Which orbitals need the T2′ condition

Example 1: Co(CO)O (doublet), in the valence orbitals of 6-31G

Co(CO)O, linear at the metal. Its nuclei are fixed at these points, in Å:
Co 0 0 −0.438
C 0 0 1.352
O3 0 0 2.502
O4 0 0 −2.038
We keep 25 electrons in 18 localized ROHF/6-31G valence orbitals of the doublet, freeze 24 core electrons and leave out everything beyond the span of the intrinsic atomic orbitals (built on a minimal ANO-RCC basis, with no 4p shell on Co). Filled in Hartree–Fock: 1 = dyz(Co), 2 = dxz(Co), 3 = dxy(Co), 4 = σ(Co–O4), 5 = sp(C), 6 = σ(C–O3), 7 = πx(C–O3), 8 = πy(C–O3), 9 = sp(O3), 10 = s(O4), 11 = px(O4), 12 = py(O4). Half filled: 13 = dx²−y²(Co). Empty: 14 = s(Co), 15 = σ*(Co–O4), 16 = σ*(C–O3), 17 = πx*(C–O3), 18 = πy*(C–O3).

H is the Hamiltonian in these orbitals, defined by its integrals rounded to doubles, and E₀ is its lowest doublet energy, in this finite basis and not the continuum. Energies are in millihartree, measured from the Hartree–Fock energy, rounded to −1568.48577 hartree. Hartree–Fock means the solution that our iterations reach, which need not be the lowest. Bounds are proved, rounding errors included, and other numbers are only computed. The bounds are rounded outwards, and the windows between them come from the printed numbers, as do percentages. A solve can stop short of its optimum, usually by under 0.1 millihartree, so two solves of the same program can differ slightly.

A lower bound L comes from a semidefinite program that writes H − L as a sum of squares, plus terms that vanish at this electron number and spin. The P, Q and G conditions supply the squares O†O in which O is a sum of terms a_p a_q (P), of terms a†_p a†_q (Q), or of terms a†_p a_q and a constant (G). The T2′ condition supplies (C + u)†(C + u) + (C + v)(C + v)†, whose three-body parts cancel. Here C is a sum of cubic terms a†_p a_q a_r, and u and v are sums of single annihilators. We take the state with S_z = S, and use the terms of T2′ that change S_z by ½. The dual program minimizes the energy over one- and two-electron density matrices that give the vanishing terms a zero mean and no allowed square a negative one. No real state need have these relaxed density matrices. A square's mean is a quadratic form in its coefficients, so each condition says that this form's matrix has no negative eigenvalue. To write it, we normal-order the terms with respect to Hartree–Fock, and count distinct products of spin-orbital operators as orthonormal.

An upper bound comes from a trial state, for which we try two or more choices of orbitals and starting point, suggested by a rough solve with T2′, and keep the most promising. Apart from the bound, we compute the state's second-order perturbation correction, from a random sample of its terms if there are too many to sum.

A selected-CI trial state of about 1 million determinants in natural orbitals gives E₀ ≤ −230.2, and second-order perturbation theory would lower its energy by 0.63. P, Q and G give E₀ ≥ −351.3, so the window between the bounds is 121.1 wide.

The whole T2′ matrix has rows for 18³ = 5832 index triples pqr. It gives E₀ ≥ −256.0, a window of 25.8. To see which orbitals it needs, we now allow only the triples with all three indices in a set A, and let u and v range over all orbitals. Each round tries adding each group of orbitals to A, and keeps the change that gains most. Where two tries are the same up to symmetry, we may solve just one. We stop once we have 94% of the whole matrix's gain or 70% of its triples, or when only one group is left. A group's change in occupation is the sum of |occupation − Hartree–Fock occupation| over its orbitals.
group | orbitals | change in occupation in the trial state | in the relaxed density matrices of P, Q and G
dyz(Co) | 1 | 0.553 | 0.441
dxz(Co) | 2 | 0.552 | 0.441
dxy(Co) | 3 | 0.496 | 0.514
σ(Co–O4) | 4, 15 | 0.527 | 0.534
sp(C) | 5 | 0.028 | 0.067
σ(C–O3) | 6, 16 | 0.038 | 0.048
π(C–O3) | 7, 8, 17, 18 | 0.344 | 0.563
sp(O3) | 9 | 0.005 | 0.009
s(O4) | 10 | 0.002 | 0.014
px(O4) | 11 | 0.482 | 0.369
py(O4) | 12 | 0.485 | 0.369
dx²−y²(Co) | 13 | 0.494 | 0.470
s(Co) | 14 | 1.527 | 1.132

Before trying a change, we find the lowest and the fifth-lowest eigenvalue of the enlarged T2′ matrix at the present relaxed density matrices, in thousandths. A negative eigenvalue is a violation, and any above −0.05 is shown as 0.

We start with dyz(Co) and s(Co), where the trial state changes the occupations most. That allows 2³ = 8 triples and gives E₀ ≥ −351.3, a window of 121.1.

Round 1, with A = {1, 14}.
change | new triples | lowest eigenvalue | fifth
dxz(Co) | 19 | 0 | 0
dxy(Co) | 19 | 0 | 0
σ(Co–O4) | 56 | 0 | 0
sp(C) | 19 | −0.2 | 0
σ(C–O3) | 56 | −1.9 | 0
π(C–O3) | 208 | −18.9 | −14.7
sp(O3) | 19 | 0 | 0
s(O4) | 19 | 0 | 0
px(O4) | 19 | 0 | 0
py(O4) | 19 | 0 | 0
dx²−y²(Co) | 19 | 0 | 0
Gains (here and below, from the unrounded bounds), largest first: π(C–O3) 1.7, σ(C–O3) 0.02, dxz(Co) 0.01, dxy(Co) 0.01, σ(Co–O4) 0.01, sp(C) 0.01, sp(O3) 0.01, s(O4) 0.01, px(O4) 0.01, py(O4) 0.01, dx²−y²(Co) 0.01.
We add π(C–O3), which allows 6³ = 216 triples and gives E₀ ≥ −349.6, a window of 119.4.

Round 2, with A = {1, 7, 8, 14, 17, 18}.
change | new triples | lowest eigenvalue | fifth
dxz(Co) | 127 | −21.3 | −16.6
dxy(Co) | 127 | −5.7 | −2.1
σ(Co–O4) | 296 | −22.7 | −12.1
sp(C) | 127 | −14.0 | −10.4
σ(C–O3) | 296 | −6.0 | −4.0
sp(O3) | 127 | −0.6 | −0.1
s(O4) | 127 | −0.5 | −0.1
px(O4) | 127 | −6.7 | −4.8
py(O4) | 127 | −12.1 | −7.8
dx²−y²(Co) | 127 | −2.7 | −0.8
Gains, largest first: σ(C–O3) 2.5, σ(Co–O4) 2.5, dxz(Co) 2.3, sp(C) 2.1, py(O4) 1.0, px(O4) 0.41, dx²−y²(Co) 0.14, dxy(Co) 0.11, sp(O3) 0.04, s(O4) 0.02.
We add σ(C–O3), which allows 8³ = 512 triples and gives E₀ ≥ −347.1, a window of 116.9.

Round 3, with A = {1, 6–8, 14, 16–18}.
change | new triples | lowest eigenvalue | fifth
dxz(Co) | 217 | −21.5 | −16.7
dxy(Co) | 217 | −5.7 | −2.6
σ(Co–O4) | 488 | −26.5 | −15.0
sp(C) | 217 | −21.7 | −13.2
sp(O3) | 217 | −2.9 | −1.5
s(O4) | 217 | −0.6 | −0.3
px(O4) | 217 | −7.8 | −5.1
py(O4) | 217 | −12.3 | −7.1
dx²−y²(Co) | 217 | −2.9 | −1.2
Gains, largest first: sp(C) 7.6, σ(Co–O4) 5.2, dxz(Co) 3.2, sp(O3) 2.2, py(O4) 1.5, px(O4) 0.95, dxy(Co) 0.17, dx²−y²(Co) 0.17, s(O4) 0.11.
We add sp(C), which allows 9³ = 729 triples and gives E₀ ≥ −339.5, a window of 109.3.

Round 4, with A = {1, 5–8, 14, 16–18}.
change | new triples | lowest eigenvalue | fifth
dxz(Co) | 271 | −26.7 | −17.0
dxy(Co) | 271 | −5.3 | −3.6
σ(Co–O4) | 602 | −34.2 | −21.2
sp(O3) | 271 | −4.8 | −3.1
s(O4) | 271 | −1.2 | −0.9
px(O4) | 271 | −8.7 | −6.7
py(O4) | 271 | −15.9 | −8.2
dx²−y²(Co) | 271 | −4.1 | −2.6
Gains, largest first: σ(Co–O4) 10.6, dxz(Co) 6.0, sp(O3) 5.4, py(O4) 3.2, px(O4) 2.0, dx²−y²(Co) 0.57, dxy(Co) 0.49, s(O4) 0.44.
We add σ(Co–O4), which allows 11³ = 1331 triples and gives E₀ ≥ −329.0, a window of 98.8.

Round 5, with A = {1, 4–8, 14–18}.
change | new triples | lowest eigenvalue | fifth
dxz(Co) | 397 | −35.2 | −18.8
dxy(Co) | 397 | −9.1 | −5.9
sp(O3) | 397 | −5.9 | −4.2
s(O4) | 397 | −1.8 | −0.5
px(O4) | 397 | −10.4 | −8.6
py(O4) | 397 | −19.8 | −10.5
dx²−y²(Co) | 397 | −11.2 | −4.9
Gains, largest first: dxz(Co) 10.2, sp(O3) 6.7, py(O4) 4.9, px(O4) 3.4, dx²−y²(Co) 2.1, dxy(Co) 1.2, s(O4) 0.71.
We add dxz(Co), which allows 12³ = 1728 triples and gives E₀ ≥ −318.8, a window of 88.6.

Round 6, with A = {1, 2, 4–8, 14–18}.
change | new triples | lowest eigenvalue | fifth
dxy(Co) | 469 | −17.1 | −8.8
sp(O3) | 469 | −6.5 | −4.7
s(O4) | 469 | −2.2 | −0.8
px(O4) | 469 | −21.2 | −12.2
py(O4) | 469 | −21.1 | −12.3
dx²−y²(Co) | 469 | −15.5 | −8.6
Gains, largest first: sp(O3) 7.8, px(O4) 6.1, py(O4) 6.1, dx²−y²(Co) 3.2, dxy(Co) 3.1, s(O4) 1.1.
We add sp(O3), which allows 13³ = 2197 triples and gives E₀ ≥ −310.9, a window of 80.7.

Round 7, with A = {1, 2, 4–9, 14–18}.
change | new triples | lowest eigenvalue | fifth
dxy(Co) | 547 | −17.5 | −8.3
s(O4) | 547 | −2.2 | −0.6
px(O4) | 547 | −21.4 | −13.1
py(O4) | 547 | −21.4 | −13.1
dx²−y²(Co) | 547 | −15.8 | −8.7
Gains, largest first: px(O4) 7.1, py(O4) 7.1, dx²−y²(Co) 3.3, dxy(Co) 3.2, s(O4) 1.2.
We add px(O4), which allows 14³ = 2744 triples and gives E₀ ≥ −303.8, a window of 73.6.

Round 8, with A = {1, 2, 4–9, 11, 14–18}.
change | new triples | lowest eigenvalue | fifth
dxy(Co) | 631 | −25.2 | −12.9
s(O4) | 631 | −2.6 | −1.1
py(O4) | 631 | −33.1 | −24.5
dx²−y²(Co) | 631 | −28.9 | −16.6
Gains, largest first: py(O4) 15.2, dx²−y²(Co) 4.5, dxy(Co) 4.1, s(O4) 1.4.
We add py(O4), which allows 15³ = 3375 triples and gives E₀ ≥ −288.6, a window of 58.4.

Round 9, with A = {1, 2, 4–9, 11, 12, 14–18}.
change | new triples | lowest eigenvalue | fifth
dxy(Co) | 721 | −38.0 | −32.4
s(O4) | 721 | −5.4 | −2.7
dx²−y²(Co) | 721 | −37.7 | −30.1
Gains, largest first: dx²−y²(Co) 5.8, dxy(Co) 5.7, s(O4) 5.6.
We add dx²−y²(Co), which allows 16³ = 4096 triples and gives E₀ ≥ −282.9, a window of 52.7.

So 70% of the triples gain 68.4 of the possible 95.3, or 72%.

Example 2: triplet propynal with its C2–C1–H5 angle at 115°, in the valence orbitals of 6-31G

The definitions and methods carry over from above, with every symbol now referring to this example.

Triplet propynal (C₃H₂O, SMILES C#CC=O, with its heavy atoms numbered from the left), with its C2–C1–H5 angle set to 115°. Its nuclei are fixed at these points, in Å:
C1 0.471 −0.327 1.838
C2 0.261 −0.014 0.658
C3 −0.197 0.381 −0.554
O −0.555 −0.129 −1.642
H5 1.434 −0.708 2.032
H6 −0.199 1.5 −0.548
We keep 20 electrons in 18 localized ROHF/6-31G valence orbitals of the triplet, freeze 8 core electrons and leave out everything beyond the span of the intrinsic atomic orbitals (built on a minimal ANO-RCC basis). Filled in Hartree–Fock: 1 = σ(C1–C2), 2 = π(C1–C2), 3 = π′(C1–C2), 4 = σ(C1–H5), 5 = σ(C2–C3), 6 = σ(C3–O), 7 = π(C3–O), 8 = σ(C3–H6), 9 = sp(O). Half filled: 10 = sp(C1) + p(C3) − p(O), 11 = p(O). Empty: 12 = π*(C1–C2), 13 = σ*(C1–C2), 14 = π*(C1–C2–C3), 15 = σ*(C1–H5), 16 = σ*(C2–C3), 17 = σ*(C3–O), 18 = σ*(C3–H6).

H is the Hamiltonian in these orbitals, defined by its integrals rounded to doubles, and E₀ is its lowest triplet energy, in this finite basis and not the continuum. Energies are in millihartree, measured from the Hartree–Fock energy, rounded to −189.33276 hartree.

A selected-CI trial state of about 1 million determinants in localized orbitals gives E₀ ≤ −238.6, and second-order perturbation theory would lower its energy by 0.70. P, Q and G give E₀ ≥ −325.9, so the window between the bounds is 87.3 wide.

The whole T2′ matrix has rows for 18³ = 5832 index triples pqr. It gives E₀ ≥ −243.4, a window of 4.8. To see which orbitals it needs, we now allow only the triples with at least two indices in a set A, and let u and v range over all orbitals.
group | orbitals | change in occupation in the trial state | in the relaxed density matrices of P, Q and G
σ(C1–C2) | 1, 13 | 0.036 | 0.053
π(C1–C2) | 2, 3, 12 | 0.269 | 0.476
σ(C1–H5) | 4, 15 | 0.052 | 0.085
σ(C2–C3) | 5, 16 | 0.047 | 0.074
σ(C3–O) | 6, 17 | 0.046 | 0.069
π(C3–O) | 7 | 0.026 | 0.119
σ(C3–H6) | 8, 18 | 0.066 | 0.100
sp(O) | 9 | 0.005 | 0.011
mixed(10) | 10 | 0.033 | 0.017
p(O) | 11 | 0.032 | 0.230
π(C1–C2–C3) | 14 | 0.088 | 0.120

We also find the excess pair energy: how much lower the relaxed density matrices put the mean of H's double excitations ij → ab, from occupied to empty orbitals, than the trial state does. It counts the excitations whose four indices would contain an allowed triple for the first time. We leave it out where it is negligible for every change, and altogether if the relaxed one-electron density matrix, with either none or all of the triples, is far from the trial state's.

Round 1, with A empty.
change | new triples | lowest eigenvalue | fifth | excess pair energy
σ(C1–C2) | 200 | −3.8 | −2.1 | 9.1
π(C1–C2) | 432 | −11.0 | −7.6 | 14.8
σ(C1–H5) | 200 | −4.8 | −3.6 | 7.3
σ(C2–C3) | 200 | −4.3 | −2.9 | 14.4
σ(C3–O) | 200 | −2.6 | −1.6 | 9.2
π(C3–O) | 52 | 0 | 0 | 0.9
σ(C3–H6) | 200 | −5.3 | −2.8 | 8.6
sp(O) | 52 | 0 | 0 | 0.3
mixed(10) | 52 | 0 | 0 | 1.0
p(O) | 52 | 0 | 0 | 0.6
π(C1–C2–C3) | 52 | 0 | 0 | 3.6
Gains (here and below, from the unrounded bounds), largest first: π(C1–C2) 2.2, σ(C1–H5) 1.0, σ(C3–H6) 0.63, σ(C2–C3) 0.41, σ(C1–C2) 0.38, σ(C3–O) 0.22, π(C3–O) 0.00, sp(O) 0.00, mixed(10) 0.00, p(O) 0.00, π(C1–C2–C3) 0.00.
We add π(C1–C2), which allows 3³ + 3·3²·15 = 432 triples and gives E₀ ≥ −323.8, a window of 85.2.

Round 2, with A = {2, 3, 12}.
change | new triples | lowest eigenvalue | fifth | excess pair energy
σ(C1–C2) | 668 | −9.4 | −7.3 | 9.3
σ(C1–H5) | 668 | −11.5 | −9.8 | 7.2
σ(C2–C3) | 668 | −10.2 | −9.0 | 14.5
σ(C3–O) | 668 | −7.5 | −6.6 | 11.7
π(C3–O) | 304 | −7.6 | −3.5 | 1.1
σ(C3–H6) | 668 | −12.3 | −9.2 | 11.1
sp(O) | 304 | −1.5 | −0.9 | 0.6
mixed(10) | 304 | −14.3 | −7.6 | 3.7
p(O) | 304 | −7.7 | −3.8 | 1.0
π(C1–C2–C3) | 304 | −11.0 | −8.2 | 8.7
Gains, largest first: σ(C1–H5) 9.1, σ(C1–C2) 8.2, σ(C2–C3) 7.0, σ(C3–H6) 5.2, σ(C3–O) 3.7, π(C1–C2–C3) 3.7, mixed(10) 2.9, p(O) 0.79, π(C3–O) 0.64, sp(O) 0.22.
We add σ(C1–H5), which allows 5³ + 3·5²·13 = 1100 triples and gives E₀ ≥ −314.7, a window of 76.1.

Round 3, with A = {2–4, 12, 15}.
change | new triples | lowest eigenvalue | fifth | excess pair energy
σ(C1–C2) | 860 | −9.8 | −7.7 | 7.4
σ(C2–C3) | 860 | −10.9 | −9.7 | 14.5
σ(C3–O) | 860 | −8.1 | −6.9 | 11.6
π(C3–O) | 412 | −9.3 | −3.8 | 1.3
σ(C3–H6) | 860 | −13.3 | −9.4 | 10.9
sp(O) | 412 | −1.7 | −1.5 | 0.6
mixed(10) | 412 | −14.4 | −7.4 | 3.9
p(O) | 412 | −8.4 | −4.4 | 1.0
π(C1–C2–C3) | 412 | −11.0 | −8.3 | 8.8
Gains, largest first: σ(C1–C2) 11.7, σ(C2–C3) 9.8, σ(C3–H6) 6.3, π(C1–C2–C3) 6.3, mixed(10) 5.3, σ(C3–O) 4.6, p(O) 1.4, π(C3–O) 1.3, sp(O) 0.44.
We add σ(C1–C2), which allows 7³ + 3·7²·11 = 1960 triples and gives E₀ ≥ −303.0, a window of 64.4.

Round 4, with A = {1–4, 12, 13, 15}.
change | new triples | lowest eigenvalue | fifth | excess pair energy
σ(C2–C3) | 956 | −11.3 | −9.8 | 13.5
σ(C3–O) | 956 | −8.2 | −7.2 | 11.3
π(C3–O) | 472 | −9.9 | −4.1 | 1.2
σ(C3–H6) | 956 | −13.9 | −9.8 | 10.7
sp(O) | 472 | −2.0 | −1.4 | 0.6
mixed(10) | 472 | −14.7 | −7.8 | 3.5
p(O) | 472 | −8.5 | −4.7 | 1.0
π(C1–C2–C3) | 472 | −11.7 | −7.8 | 6.7
Gains, largest first: σ(C2–C3) 12.2, σ(C3–H6) 7.8, π(C1–C2–C3) 6.6, mixed(10) 6.5, σ(C3–O) 5.8, p(O) 2.0, π(C3–O) 1.9, sp(O) 0.65.
We add σ(C2–C3), which allows 9³ + 3·9²·9 = 2916 triples and gives E₀ ≥ −290.8, a window of 52.2.

Round 5, with A = {1–5, 12, 13, 15, 16}.
change | new triples | lowest eigenvalue | fifth | excess pair energy
σ(C3–O) | 956 | −9.4 | −8.1 | 10.7
π(C3–O) | 484 | −12.4 | −5.1 | 1.4
σ(C3–H6) | 956 | −14.1 | −11.2 | 9.7
sp(O) | 484 | −2.6 | −1.6 | 0.9
mixed(10) | 484 | −15.1 | −7.9 | 3.6
p(O) | 484 | −11.6 | −5.7 | 1.5
π(C1–C2–C3) | 484 | −13.6 | −7.6 | 4.7
Gains, largest first: σ(C3–H6) 12.2, σ(C3–O) 10.6, mixed(10) 7.7, π(C1–C2–C3) 7.2, p(O) 4.4, π(C3–O) 3.7, sp(O) 1.5.
We add σ(C3–H6), which allows 11³ + 3·11²·7 = 3872 triples and gives E₀ ≥ −278.6, a window of 40.0.

Round 6, with A = {1–5, 8, 12, 13, 15, 16, 18}.
change | new triples | lowest eigenvalue | fifth | excess pair energy
σ(C3–O) | 860 | −10.3 | −7.3 | 8.1
π(C3–O) | 448 | −12.8 | −5.3 | 1.5
sp(O) | 448 | −2.0 | −1.5 | 0.7
mixed(10) | 448 | −12.6 | −7.3 | 2.6
p(O) | 448 | −12.6 | −5.5 | 1.7
π(C1–C2–C3) | 448 | −13.4 | −6.1 | 3.6
Gains, largest first: σ(C3–O) 12.1, mixed(10) 9.4, π(C1–C2–C3) 8.8, p(O) 6.7, π(C3–O) 5.8, sp(O) 2.3.
We add σ(C3–O), which allows 13³ + 3·13²·5 = 4732 triples and gives E₀ ≥ −266.5, a window of 27.9.

So 81% of the triples gain 59.4 of the possible 82.5, or 72%.